The order of the low levels of LiHe₂H⁶⁺ (line, R = 0.8 bohr)

Two electrons move in the continuum around fixed nuclei: He(1), Li, He(2) and H lie on a line in that order, with spacing R, where R = 0.8. In atomic units Ĥ = h₁ + h₂ + 1/r₁₂, with h = −∇²/2 − 2/r_He(1) − 3/r_Li − 2/r_He(2) − 1/r_H. Energies omit the nuclear repulsion, 2/0.8 + 2·6/0.8 + 3/1.6 + 4/1.6 + 2/2.4 ≈ 22.708. The point group is C∞v, of whose rotations about the z axis only multiples of 45° are used to sort the states. Levels are numbered 1¹Σ⁺, 2¹Σ⁺, … in each sector. How much of their order can be proved?

Bounds are rounded outwards (lower ones down, upper ones up). Gaps come from the printed numbers.

The states of h below −2.5 are counted by the eigenvalues above 1 of its Birman–Schwinger kernel. Expanding that in 1540 Sturmians, with a bound on the rest, shows that eigenvalue number 15 is at most 0.967, so there are only 14: 6×σ + 3×π + δ. Gaussian orbitals |i⟩ approximate those, and 4×σ + 2×π more allow for correlation. Bounds on their residuals prove h ≥ Σ eᵢ|i⟩⟨i| − 2.5(1 − P), where P projects on all 22. These are the main ones used below, with their radius about the centre of charge, their mean inverse distance from each kind of centre (which shows where they sit) and their e:

orbital | √⟨r²⟩ | ⟨1/r_He(1)⟩ | ⟨1/r_Li⟩ | ⟨1/r_He(2)⟩ | ⟨1/r_H⟩ | e
1σ | 0.583 | 1.27 | 2.99 | 1.39 | 0.66 | −10.197
2σ | 0.951 | 1.33 | 1.27 | 1.92 | 0.98 | −7.123
3σ | 1.22 | 1.62 | 1.45 | 1.07 | 0.87 | −5.430
1π | 1.11 | 0.86 | 1.17 | 0.96 | 0.62 | −4.891
4σ | 1.5 | 0.76 | 0.88 | 0.79 | 0.67 | −3.735
5σ | 1.8 | 0.61 | 0.79 | 1.12 | 1.12 | −3.508

Without repulsion a configuration has its bare energy, the sum of its e. A state with an electron outside P is only known to lie above −10.197 − 2.5 = −12.697, a ceiling on every bound from these orbitals. Bazley's projection restores part of the repulsion: by Cauchy–Schwarz, 1/r₁₂ is at least the operator that is (Q r₁₂ Q)⁻¹ on a set Q of configurations and 0 elsewhere, so that replacement lowers every level. Here Q holds all 484 products, and the true Ĥ in the same space gives upper bounds (14 s). Each gap is relative to the level's distance below the one-electron ion at −10.195.

level | leading configuration (uncertified) | its bare energy | lower | upper | gap
1¹Σ⁺ | (1σ)² 98% | −10.197 − 10.197 = −20.394 | −18.755 | −18.623 | 1.6%
1³Σ⁺ | 1σ 2σ over 99% | −10.197 − 7.123 = −17.320 | −16.382 | −16.356 | 0.42%
2¹Σ⁺ | 1σ 2σ 97% | −10.197 − 7.123 = −17.320 | −16.063 | −15.954 | 1.9%
2³Σ⁺ | 1σ 3σ 99% | −10.197 − 5.430 = −15.627 | −14.742 | −14.714 | 0.62%
3¹Σ⁺ | 1σ 3σ 92% | −10.197 − 5.430 = −15.627 | −14.528 | −14.422 | 2.5%
1³Π | 1σ 1π 98% | −10.197 − 4.891 = −15.088 | −14.178 | −14.149 | 0.73%
1¹Π | 1σ 1π 96% | −10.197 − 4.891 = −15.088 | −14.044 | −13.973 | 1.9%
4¹Σ⁺ | 1σ 4σ 48% | −10.197 − 3.735 = −13.932 | −13.246 | −13.208 | 1.3%
3³Σ⁺ | 1σ 4σ 99% | −10.197 − 3.735 = −13.932 | −13.218 | −13.183 | 1.2%
5¹Σ⁺ | 1σ 4σ 49% | −10.197 − 3.735 = −13.932 | −13.128 | −13.018 | 3.9%
4³Σ⁺ | 1σ 5σ 98% | −10.197 − 3.508 = −13.705 | −13.071 | −13.032 | 1.4%

The same calculation puts every other level at −12.975 or above, so exactly 5·1 + 1·2 + 4·3 + 1·6 = 25 states lie lower, counting each level's spin and spatial degeneracy. The proved order is 1¹Σ⁺ < 1³Σ⁺ < 2¹Σ⁺ < 2³Σ⁺ < 3¹Σ⁺ < 1³Π < 1¹Π < {4¹Σ⁺, 3³Σ⁺} < {5¹Σ⁺, 4³Σ⁺}, with overlapping enclosures in braces.

Separate Temple–Lehmann bounds with correlated Gaussians narrow 1¹Σ⁺ to [−18.6331287, −18.6330449], 1³Σ⁺ to [−16.358903, −16.358559] and 1³Π to [−14.15546, −14.15283].

Where one configuration makes up at least half of both a triplet and a singlet of the same symmetry, the best of these enclosures test Hund's rule. The means are those of the pure configuration in each spin:

configuration | levels | ⟨r₁₂⟩ | ⟨1/r₁₂⟩ | singlet − triplet | lower level
1σ 2σ | 1³Σ⁺, 2¹Σ⁺ | 1.18, 0.906 | 0.985, 1.44 | [0.295559, 0.404903] | triplet
1σ 3σ | 2³Σ⁺, 3¹Σ⁺ | 1.24, 1.17 | 0.935, 1.30 | [0.186, 0.320] | triplet
1σ 1π | 1³Π, 1¹Π | 1.21, 1.08 | 0.970, 1.20 | [0.10883, 0.18246] | triplet